The Ising ferromagnet in a field on a two-dimensional net with coordination 3, 4, 5 and 6, from its Lee–Yang zeros

The infinite net has sites A to E in each cell (r₁,r₂). The bonds are A–B, A–D, A–D(0,−1), B–B(0,1), B–C(−1,0), C–C(0,1), C–E, C–E(0,−1), D–D(0,1), D–E, D–E(0,−1), E–E(0,1) and their translates, where a bare letter means cell 0. Relative to all spins up, each bond of unlike spins has weight u = e^(−2βJ) = 2/3, and each down spin z = e^(−2βh) = 1/2. Bound p = lim (ln Z)/N per site.

Bounds are rounded outwards (lower ones down, upper ones up), and the table's gaps come from the printed numbers.

By Lee and Yang all zeros lie at z = e^(iθ), so p is the mean of g(x) = ½ ln(1/4 + (1/2)x) over x = 2 − 2cos θ in [0, 4], and g's derivatives alternate in sign. The cluster expansion p = Σ bₖzᵏ gives cₖ = ⟨cos kθ⟩ = −k bₖ, and then ⟨x⟩ = 2 − 2c₁, ⟨x²⟩ = 6 − 8c₁ + 2c₂, and so on.

A cell has one site of coordination 3, one site of coordination 4, one site of coordination 5 and two sites of coordination 6, twelve bonds, five triangles and seven four-rings. Expanding the density of down spins on Weitz's tree of self-avoiding walks gives, per cell of five sites:
5b₁ = u³ + u⁴ + u⁵ + 2u⁶, so c₁ = −584/3645
5b₂ = u⁵ + (1/2)u⁶ + 2u⁷ − (1/2)u⁸ − u⁹ + (5/2)u¹⁰ − 2u¹¹ − 5u¹², so c₂ ≈ −0.09152
5b₃ = 2u⁷ + 2u⁸ + (1/3)u⁹ − 6u¹⁰ + 4u¹¹ + (19/3)u¹² − 14u¹³ − (5/3)u¹⁵ − 20u¹⁶ + 10u¹⁷ + (56/3)u¹⁸, so c₃ ≈ −0.06682
5b₄ = u⁸ + 3u⁹ + (9/2)u¹⁰ − 6u¹¹ − (51/4)u¹² + 17u¹³ + 2u¹⁴ − 12u¹⁵ + (39/4)u¹⁶ − 77u¹⁷ − (39/2)u¹⁸ + 90u¹⁹ − (115/4)u²⁰ + 41u²¹ + 125u²² − 56u²³ − (165/2)u²⁴, so c₄ ≈ −0.05179
5b₅ = 4u¹⁰ + 7u¹¹ + 3u¹² − 26u¹³ − 13u¹⁴ + (271/5)u¹⁵ + 9u¹⁶ − 5u¹⁷ − 127u¹⁸ − 213u¹⁹ + (1051/5)u²⁰ + 2u²¹ − 77u²² + 734u²³ + 9u²⁴ − (2404/5)u²⁵ + 353u²⁶ − 402u²⁷ − 771u²⁸ + 330u²⁹ + (2002/5)u³⁰, so c₅ ≈ −0.04376
The next cₖ are about −0.0405, −0.0390, −0.0355, −0.0296.

For k = 0, 1, …, the moments mₖ = ⟨xᵏ⟩ begin 1, 8458/3645, then about 7.09871, 23.8419, 83.7847, 302.391. The means of (4 − x)xᵏ begin 6122/3645, 1160162/531441, then about 4.55290, 11.5830, 32.7473. These means, and the rules and series below, use the unrounded cₖ.

A Gauss, Radau or Lobatto rule replaces the spectrum by a few weighted nodes with the same moments up to order K, fixing none, one or both ends of x's range as nodes. The others are the roots of a polynomial that is orthogonal under the weight which vanishes at those ends. The rule integrates a Hermite interpolant of g, whose remainder has one sign, so rules with a node at 0 give lower bounds and the others upper bounds.
K = 1: Lobatto gives 0.4199 g(0) + 0.5801 g(4) ≈ −0.291 + 0.235, so p ≥ −0.056.
   Gauss gives g(2.320), so p ≤ 0.172.
K = 2: Radau gives 0.2415 g(0) + 0.7585 g(3.059) ≈ −0.1674 + 0.2186, so p ≥ 0.051.
   Radau gives 0.6220 g(1.300) + 0.3780 g(4) ≈ −0.0328 + 0.1533, so p ≤ 0.121.
K = 3: Lobatto gives 0.1582 g(0) + 0.5468 g(2.086) + 0.2950 g(4) ≈ −0.110 + 0.070 + 0.120, so p ≥ 0.080.
   Gauss, from the roots of x² − 4.299x + 2.877, gives 0.4353 g(0.8291) + 0.5647 g(3.470) ≈ −0.089 + 0.194, so p ≤ 0.105.
K = 4: Radau, from the roots of x² − 5.1034x + 5.3376, gives 0.11132 g(0) + 0.41997 g(1.4684) + 0.4687 g(3.635) ≈ −0.0772 − 0.0033 + 0.1702, so p ≥ 0.0897.
   Radau, from the roots of x² − 3.30252x + 1.58176, gives 0.32633 g(0.58126) + 0.44100 g(2.7213) + 0.23267 g(4) ≈ −0.10035 + 0.10510 + 0.09434, so p ≤ 0.0991.

Gaps are relative to the last row's midpoint, p ≈ 0.0956.
K | p ≥ | p ≤ | gap/p
5 | 0.0932 | 0.0970 | 4.0%
6 | 0.0945 | 0.0962 | 1.8%
7 | 0.09516 | 0.09583 | 0.70%
8 | 0.09540 | 0.09569 | 0.30%
9 | 0.09551 | 0.09564 | 0.14%
These rules and 9 exact moments took 6 s. Up to K = 1 the lower rules don't beat the trivial p ≥ 0. The cluster expansion begins with about 0.08011 + 0.01144 + 0.002784 + 0.0008093 ≈ 0.09514. Over a range of z, K = 8 gives:
z | p ≥ | p ≤
1/10 | 0.016503 | 0.016504
1/4 | 0.043323 | 0.043325
1/2 | 0.09540 | 0.09569
3/4 | 0.1580 | 0.1661
9/10 | 0.189 | 0.225

The magnetization is M = ⟨(3/4)/(1/4 + (1/2)x)⟩. That function's derivatives have the opposite signs, so the K = 9 rules swap sides and give 0.7650 ≤ M ≤ 0.7674. Using only |cₖ| ≤ 1 beyond order 9 would leave a gap of 0.00036 in p, 2.8 times the one in the row K = 9.